Squares of differential operators for a quartic dispersion

(a) On the line, with p = −i d/dx, let H = p⁴ + 6p² + 3x⁴ + 2x². Enclose E₀, the infimum of ⟨H⟩.
(b) As in (a), with H = p⁴ + 6p² + 3x⁴ + 6x².

Bounds are rounded outwards (lower ones down, upper ones up). Gaps and percentages come from the rounded numbers as printed.

(a) H is real, so take ψ real. Products are reduced by parts: ∫fψψ′ = −½∫f′ψ², ∫fψ′ψ″ = −½∫f′ψ′² and ∫fψψ″ = ∫(½f″ψ² − fψ′²).

The squares
  ‖ψ″ + (3/5)ψ‖² = ⟨p⁴ − (6/5)p² + 9/25⟩
  3‖x²ψ − (8/15)ψ‖² = ⟨3x⁴ − (16/5)x² + 64/75⟩
  (36/5)‖ψ′ + (5/6)xψ‖² = ⟨(36/5)p² + 5x² − 6⟩
  (1/5)‖xψ‖² = ⟨(1/5)x²⟩
add up to ⟨H − 359/75⟩, so E₀ ≥ 359/75 > 4.78.

Mixing xψ′ into the squares does better:
  ‖ψ″ + (69/40)x²ψ + (37/20)xψ′ + (5/8)ψ‖² = ⟨p⁴ − (11/400)px²p − (31/10)p² + (4761/1600)x⁴ − (2967/400)x² + 859/320⟩
  (39/1600)‖x²ψ + (14/39)xψ′ − (85/39)ψ‖² = ⟨(49/15600)px²p + (39/1600)x⁴ − (53/400)x² + 561/4160⟩
  (19/780)‖xψ′ − (1/2)ψ‖² = ⟨(19/780)px²p + 19/1040⟩
  (91/10)‖ψ′ + (93/91)xψ‖² = ⟨(91/10)p² + (8649/910)x² − 93/10⟩
  (83/1820)‖xψ‖² = ⟨(83/1820)x²⟩
These add up to ⟨H − 517/80⟩, so E₀ ≥ 517/80 > 6.46.

The state e^(−x²/2) has ⟨p⁴⟩ = 3/4, ⟨p²⟩ = 1/2, ⟨x⁴⟩ = 3/4 and ⟨x²⟩ = 1/2, so E₀ ≤ 3/4 + 3 + 9/4 + 1 = 7.

The state (1 + x²/2)e^(−7x²/8) has ⟨p⁴⟩ = 637/704, ⟨p²⟩ = 49/88, ⟨x⁴⟩ = 4/7 and ⟨x²⟩ = 106/231, so E₀ ≤ 637/704 + 147/44 + 12/7 + 212/231 < 6.88.

So 6.46 ≤ E₀ ≤ 6.88, a gap of 6.2% of the height above the least value of H's Weyl symbol (6.81). Numerically (uncertified) E₀ ≈ 6.814. On the same scale the lower bounds 4.78 and 6.46 miss it by 30% and 5.2%, and the upper bounds 7.00 and 6.88 by 2.7% and 0.97%.

(b) The squares
  ‖ψ″ + (1/2)ψ‖² = ⟨p⁴ − p² + 1/4⟩
  3‖x²ψ − (1/2)ψ‖² = ⟨3x⁴ − 3x² + 3/4⟩
  7‖ψ′ + (31/28)xψ‖² = ⟨7p² + (961/112)x² − 31/4⟩
  (47/112)‖xψ‖² = ⟨(47/112)x²⟩
add up to ⟨H − 27/4⟩, so E₀ ≥ 27/4 = 6.75.

Mixing xψ′ into the squares does better:
  ‖ψ″ + (43/25)x²ψ + (46/25)xψ′ + (4/5)ψ‖² = ⟨p⁴ − (34/625)px²p − (86/25)p² + (1849/625)x⁴ − (4214/625)x² + 326/125⟩
  (26/625)‖x²ψ + (11/13)xψ′ − (35/26)ψ‖² = ⟨(242/8125)px²p + (26/625)x⁴ − (136/625)x² + 399/3250⟩
  (8/325)‖xψ′ + (9/4)ψ‖² = ⟨(8/325)px²p + 9/130⟩
  (236/25)‖ψ′ + (69/59)xψ‖² = ⟨(236/25)p² + (19044/1475)x² − 276/25⟩
  (72/1475)‖xψ‖² = ⟨(72/1475)x²⟩
These add up to ⟨H − 206/25⟩, so E₀ ≥ 206/25 = 8.24.

The state e^(−2x²/3) has ⟨p⁴⟩ = 4/3, ⟨p²⟩ = 2/3, ⟨x⁴⟩ = 27/64 and ⟨x²⟩ = 3/8, so E₀ ≤ 4/3 + 4 + 81/64 + 9/4 = 1699/192 < 8.849.

The state (1 + x²/3)e^(−5x²/6) has ⟨p⁴⟩ = 1475/1476, ⟨p²⟩ = 145/246, ⟨x⁴⟩ = 423/820 and ⟨x²⟩ = 35/82, so E₀ ≤ 1475/1476 + 145/41 + 1269/820 + 105/41 = 389/45 < 8.645.

So 8.240 ≤ E₀ ≤ 8.645, a gap of 4.7% of the height above the least value of H's Weyl symbol (8.62). Numerically (uncertified) E₀ ≈ 8.6180. On the same scale the lower bounds 6.750 and 8.240 miss it by 22% and 4.4%, and the upper bounds 8.849 and 8.645 by 2.7% and 0.31%.